Limits on short-range order in an alloy on the simple cubic lattice

The infinite simple cubic lattice consists of the integer points (x, y, z), with metric R² = x² + y² + z². A fraction θ of the sites hold solute atoms (n = 1), and the rest host atoms (n = 0). Each symmetry class of pairs has a mean P = ⟨nᵢnⱼ⟩ and a Warren–Cowley parameter α = (P − θ²)/(θ − θ²).

class | R² | example | pairs per site
1 | 1 | (0,0,0) to (1,0,0) | 3
2 | 2 | (0,0,0) to (1,1,0) | 6
4 | 4 | (0,0,0) to (2,0,0) | 3
5 | 5 | (0,0,0) to (2,1,0) | 12

Bound α₅ from both sides, over all arrangements with (θ, α₁, α₂, α₄) = (1/6, −0.2, 0.05, 0.5), (1/5, −0.25, 0.4, −0.15), (1/4, −0.3, −0.3, 0.8) or (1/2, −0.05, 0.05, 0.25).

An inequality that holds in every state of a small cluster can be averaged over all the cluster's symmetry images. That makes it a linear constraint on the moments (θ, P₁, P₂, P₄, P₅) in any configuration, periodic or not. Below, a, b, c, … are the values on a cluster's sites, in order, and brackets give the classes of their pairs. Coexisting domains of periodic structures attain any weighted mean of their moments.

For (1/6, −0.2, 0.05, 0.5), P = (1 + 5α)/36.
Trivially P₁ ≥ 0, so α₁ ≥ −1/5. Let I be the pure host, with moments (0, 0, 0, 0, 0). Let II be solute atoms only where 2x + 2y + z ≡ 0 mod 4 (4-site cell, space group I4/mmm), with moments (1/4, 0, 1/12, 1/6, 1/12). The mixture (1/3) I + (2/3) II attains it.
On the pair a (0,0,0), b (1,0,0) [in class 1], L₁ = ⟨b(1−a)⟩ = θ − P₁ ≥ 0.
P₁ = θ − L₁ ≤ 1/6, so α₁ ≤ 1. Let III be the pure solute, with moments (1, 1, 1, 1, 1). The mixture (5/6) I + (1/6) III attains it.

Now fix α₁ = −0.2, so that P₁ = 0.
Trivially P₂ ≥ 0, so α₂ ≥ −1/5. Let IV be solute atoms only at (0,0,0), with periods (2,0,0), (1,2,0), (1,0,2) (8-site cell, space group I4/mmm), with moments (1/8, 0, 0, 1/24, 1/24). Let V be solute atoms only at (0,0,0), with periods (1,1,1), (1,−1,1), (−1,1,1) (4-site cell, space group Im-3m), with moments (1/4, 0, 0, 1/4, 0). The mixture (2/3) IV + (1/3) V attains it.
On (0,0,0), (1,1,0) [in class 2], L₂ = ⟨a(1−b)⟩ = θ − P₂ ≥ 0.
P₂ = θ − L₂ ≤ 1/6, so α₂ ≤ 1. Let VI be solute atoms only where x + y + z ≡ 0 mod 2 (2-site cell, rock-salt order), with moments (1/2, 0, 1/2, 1/2, 0). The mixture (2/3) I + (1/3) VI attains it.

Now fix α₂ = 0.05, so that P₁ = 0 and P₂ = 5/144.
Trivially P₄ ≥ 0, so α₄ ≥ −1/5. Let VII be solute atoms only where 3x + y + 2z ≡ 0 mod 7 (7-site cell, space group R-3), with moments (1/7, 0, 0, 0, 1/28). Let VIII be solute atoms only at (0,0,0), (2,1,0), (1,2,0), (1,0,1), (3,1,1), (0,2,1), (1,1,2), (0,1,3), with periods (2,2,2), (2,−2,2), (−2,2,2) (32-site cell, space group Ia-3d), with moments (1/4, 0, 1/16, 0, 1/8). The mixture (1/4) I + (7/36) VII + (5/9) VIII attains it.
On (0,0,0), (2,0,0) [in class 4], L₃ = ⟨b(1−a)⟩ = θ − P₄ ≥ 0.
P₄ = θ − L₃ ≤ 1/6, so α₄ ≤ 1. The mixture (29/72) I + (19/36) V + (5/72) VI attains it.

Now fix α₄ = 0.5, so that P₁ = 0, P₂ = 5/144 and P₄ = 7/72.
Trivially P₅ ≥ 0, so α₅ ≥ −1/5. Let IX be solute atoms only at (0,0,0), (1,1,3), with periods (2,2,0), (2,0,2), (0,2,2) (16-site cell, space group Fd-3m), with moments (1/8, 0, 0, 0, 0). The mixture (1/8) I + (5/9) IX + (1/4) V + (5/72) VI attains it.
On the tetrahedron a (0,0,0), b (2,0,0), c (0,1,0), d (0,0,1) [ac, ad in class 1; cd in 2; ab in 4; bc, bd in 5], the integer N = a−b+c+d has ⟨N⟩ = 2θ and ⟨N²⟩ = 4θ + 4P₁ + 2P₂ − 2P₄ − 4P₅, so N(N−1) ≥ 0 gives L₄ = θ + 2P₁ + P₂ − P₄ − 2P₅ ≥ 0.
P₅ = (θ + 2P₁ + P₂ − P₄ − L₄)/2 ≤ 5/96, so α₅ ≤ 7/40. The mixture (1/8) I + (5/12) IV + (1/24) V + (5/12) II attains it. These bounds on α₅ span 31% of a lone pair's range, −1/5 to 1.

For (1/5, −0.25, 0.4, −0.15), P = (1 + 4α)/25, so P₁ = 0, P₂ = 13/125 and P₄ = 2/125.
Trivially P₅ ≥ 0, so α₅ ≥ −1/4. Let X be solute atoms only where x + y − z ≡ 0 mod 4 (4-site cell, space group R-3m), with moments (1/4, 0, 1/8, 0, 0). The mixture (1/5) I + (8/125) IX + (88/125) X + (4/125) VI attains it.
On a (0,−1,0), b (0,0,0), c (1,0,0), d (2,0,0), e (0,1,0), f (1,1,0), add these lines, whose means follow the arrows:
  a + d → 2θ
  ab + be + cd + cf + ef → 5P₁
  −ac → −P₂
  −bd → −P₄
  −(ad + af + de) → −3P₅
Over 2⁶ states the least sum is 0, so L₅ = 2θ + 5P₁ − P₂ − P₄ − 3P₅ ≥ 0.
P₅ = (2θ + 5P₁ − P₂ − P₄ − L₅)/3 ≤ 7/75, so α₅ ≤ 1/3. Let XI be solute atoms only where x + y − z ≡ 0 mod 3 (3-site cell, space group P-3m1), with moments (1/3, 0, 1/6, 0, 1/6). The mixture (151/375) I + (4/125) II + (68/125) XI + (8/375) VI attains it. These bounds on α₅ span 47% of a lone pair's range, −1/4 to 1.

For (1/4, −0.3, −0.3, 0.8), P = (1 + 3α)/16, so P₁ = 1/160, P₂ = 1/160 and P₄ = 17/80.
On a (0,0,−1), b (0,−1,0), c (0,0,0), d (1,0,0), e (2,0,0), f (0,1,0), g (0,0,1) [ac, bc, cd, cf, cg, de in 1; ab, ad, af, bd, bg, df, dg, fg in 2; ag, bf, ce in 4; ae, be, ef, eg in 5], N = a+b+c+d+e+f+g has ⟨N⟩ = 7θ and ⟨N²⟩ = 7θ + 12P₁ + 16P₂ + 6P₄ + 8P₅, so (N−1)(N−2) ≥ 0 gives L₆ = 1 − 7θ + 6P₁ + 8P₂ + 3P₄ + 4P₅ ≥ 0.
P₅ = (7θ + L₆ − 1 − 6P₁ − 8P₂ − 3P₄)/4 ≥ 1/160, so α₅ ≥ −3/10. Let XII be solute atoms only at (0,0,0), (0,3,0), with periods (1,0,1), (1,2,−1), (−1,2,1) (8-site cell, space group Cmmm), with moments (1/4, 1/24, 1/24, 0, 1/24). The mixture (17/20) V + (3/20) XII attains it.
On a (1,0,−1), b (0,1,−1), c (1,1,−1), d (0,0,0), e (1,0,0), f (2,0,0), g (0,1,0), k (1,1,0), l (2,1,0), m (0,2,0), o (1,2,0), p (0,0,1), r (1,0,1), s (0,1,1), t (1,1,1), u (2,1,1), v (1,2,1), add:
  −(d + r + s) − 2(e + g + t) − 3k → −12θ
  2(ek + gk + kt) + ac + ae + bc + bg + ck + de + dg + dp + ef + er + fl + gm + gs + kl + ko + lu + mo + ov + pr + ps + rt + st + tu + tv → 30P₁
  2(ce + cg + eg + el + ep + et + go + gp + gt + lt + ot + pt) + ab + ad + af + ak + bd + bk + bm + cl + co + dk + dr + ds + fk + fr + fu + km + kr + ks + ku + kv + lo + ms + mv + rs + ru + sv + uv → 51P₂
  −(ao + ap + at + bl + bp + bt + cr + cs + cu + cv + dl + do + em + ev + fg + fo + fp + gu + lm + ls + mp + or + pu + pv) → −24P₅
Over 2¹⁷ states the least sum is −3, so L₇ = 1 − 4θ + 10P₁ + 17P₂ − 8P₅ ≥ 0.
P₅ = (1 − 4θ + 10P₁ + 17P₂ − L₇)/8 ≤ 27/1280, so α₅ ≤ −53/240. Let XIII be solute atoms only at (0,0,0), (0,0,3), with periods (2,0,0), (0,2,0), (1,1,2) (8-site cell, space group I4/mmm), with moments (1/4, 1/24, 0, 1/6, 1/24). The mixture (3/4) V + (1/10) VIII + (3/20) XIII only reaches −7/30. These bounds on α₅ span 5.9% of a lone pair's range, −1/3 to 1. They rule out α₅ = 0.

For (1/2, −0.05, 0.05, 0.25), P = (1 + α)/4, so P₁ = 19/80, P₂ = 21/80 and P₄ = 5/16.
On a cluster of 14 sites, optimized weights (not listed), checked on all 2¹⁴ states, give L₈ = 24 − 65θ − 24P₁ + 24P₂ − 7P₄ + 72P₅ ≥ 0.
P₅ = (65θ + 24P₁ + 7P₄ + L₈ − 24 − 24P₂)/72 ≥ 269/1920, so α₅ ≥ −211/480. Let XIV be solute atoms only where y + z ≡ 0 mod 2 (2-site cell, space group P4/mmm), with moments (1/2, 1/6, 1/6, 1/2, 1/6). Let XV be solute atoms only where y − z ≡ 0, 1 mod 4 (4-site cell, space group Pmma), with moments (1/2, 1/3, 1/4, 1/6, 1/6). Let XVI be solute atoms only where 3y − z ≡ 0, 1, 2, 3, 4 mod 10 (10-site cell, space group P2/m), with moments (1/2, 11/30, 4/15, 3/10, 13/60). The mixture (29/200) VI + (23/80) XIV + (111/200) XV + (1/80) XVI only reaches −171/400.
On a (0,0,0), b (2,0,0), c (0,1,0), d (1,1,0), e (2,1,0), f (1,2,0), g (0,0,1), k (1,0,1), l (2,0,1), m (0,1,1), o (2,1,1), p (1,2,1), r (1,0,2), s (1,1,2), add:
  4(a + b + p + s) + 2(m + o) + c + e + g + l → 24θ
  4(df + kr) + 3(cm + eo + gm + lo) + 2(cd + de + gk + kl) + ac + ag + be + bl → 32P₁
  2(am + bo + cf + cg + ef + el + gr + lr) − 2(ad + ak + bd + bk) → 8P₂
  −2(ce + gl) − 4(ds + kp + mo) → −16P₄
  −2(af + ar + bf + br + cs + es + gp + lp) − 3(ae + al + bc + bg + co + em + go + lm) − 4(fs + pr) → −48P₅
  2(ap + as + bp + bs) − 2(ao + bm + cl + eg) → 0, in a further class 6, with R² = 6
Over 2¹⁴ states the least sum is 0, so L₉ = 3θ + 4P₁ + P₂ − 2P₄ − 6P₅ ≥ 0.
P₅ = (3θ + 4P₁ + P₂ − 2P₄ − L₉)/6 ≤ 167/480, so α₅ ≤ 47/120. Let XVII be solute atoms only where 4x + 5y − 2z ≡ 0, 1, 2, 3, 4 mod 10 (10-site cell, space group P2/m), with moments (1/2, 2/15, 4/15, 3/10, 17/60). Let XVIII be solute atoms only where x + 2y − z ≡ 0, 1 mod 4 (4-site cell, space group Cmcm), with moments (1/2, 1/6, 1/4, 1/6, 1/3). Let XIX be solute atoms only where z ≡ 0 mod 2 (2-site cell, space group P4/mmm), with moments (1/2, 1/3, 1/6, 1/2, 1/3). The mixture (23/400) I + (17/80) XVII + (87/200) XVIII + (19/80) XIX + (23/400) III only reaches 147/400. These bounds on α₅ span 42% of a lone pair's range, −1 to 1.

The searches whose results were kept took 2 s.